Temple and Schur bounds for Cu₄Ni as a ring of 5

Site 1 is Ni²⁺ (s = 1); sites 2, 3, 4, 5 are Cu²⁺ (s = 1/2). H = Σ J Sᵢ·Sⱼ over 5 bonds (model values, cm⁻¹):
J = 60 on 1–2, 1–5, 2–3, 3–4, 4–5
Bound E(S), the lowest energy of total spin S, and find the ground state's spin.

Bounds are rounded outwards (lower ones down, upper ones up), and the terms of Schur's sum are rounded up. Errors and differences come from the printed numbers.

With S(…) summing spins, H is H₀ = 60 S₃·S₄ + 60 S(1,3,4)·S(2,5) plus V = −60 S₂·S₄ − 60 S₃·S₅. If S(3,4), S(1,3,4) and S(2,5) have spins a, b and c, H₀ has Kambe's levels ε = 30 a(a+1) − 30 b(b+1) − 30 c(c+1) + 30 S(S+1) − 45. Piece by piece,
  −60 S₂·S₄ ≥ −60×(1/2)×(1/2) = −15
  −60 S₃·S₅ ≥ −60×(1/2)×(1/2) = −15
So V ≥ −15 − 15 = −30.

By Weyl, a sector's nth level is at least its nth ε − 30; ρ is this bound for n = 2. Its first Kambe state has ⟨H⟩ = η ≥ E, where each bond of V adds J × projection factors × the dot product of the groups it joins. V's squared elements w to other states follow from 6j symbols, and only nonzero ones are listed. Temple gives E ≥ η − Σw/(ρ − η) if η < ρ. The Schur complement gives E ≥ L if L < ρ and Σ w/(ε − 30 − L) ≤ η − L.

S = 0, 3 multiplets: (a, b, c) = (0, 1, 1) at ε = −165, (1, 1, 1) at −105, (1, 0, 0) at 15.
  η = −165 + 0 + 0 = −165, and ρ = −135.
  To (1, 0, 0) at 15: w = (−60 − 60)²×1/16 = 900
  Temple: E ≥ −165 − 900/30 ≥ −195.00.
  Schur: L = −170.78 works, as 900/155.78 ≤ 5.778 ≤ 5.78.

S = 1, 6 multiplets: (a, b, c) = (1, 2, 1) at ε = −165, (0, 1, 1) at −105, (0, 1, 0) at −45, (1, 1, 1) at −45, …
  η = −165 − 60×(1/2)×(1/4)×(−3) − 60×(1/4)×(1/2)×(−3) = −120, and ρ = −135.
  To (0, 1, 0) at −45: w = (−60 − 60)²×5/48 = 1500
  To (1, 1, 1) at −45: w = (−60 − 60)²×5/192 = 375
  Temple fails, as η ≥ ρ.
  Schur: L = −146.3 works, as 1500/71.3 + 375/71.3 ≤ 21.038 + 5.26 = 26.298 ≤ 26.3.

Diagonalization certifies −169.869 ≤ E(0) ≤ −169.868. Errors from that upper end, relative to η − E ≈ −165 + 169.868 = 4.868, with Schur and Ritz keeping the lowest Kambe states exactly:
  Weyl: ≥ −195 (516%)
  Temple: ≥ −195.00 (516%)
  1 to 2 states: ≥ −170.78 (19%), ≤ −165 (100%)
With the true second level, about −75.00, in place of ρ, Temple's formula would give −165 − 900/90 ≈ −175.00, an error of 105%.

For other spins Weyl gives E(2) ≥ −75 from (1, 2, 1), E(3) ≥ 105 from (1, 2, 1). So S = 0 is lowest, by between −146.3 + 169.868 = 23.568 and −120 + 169.869 = 49.869 cm⁻¹.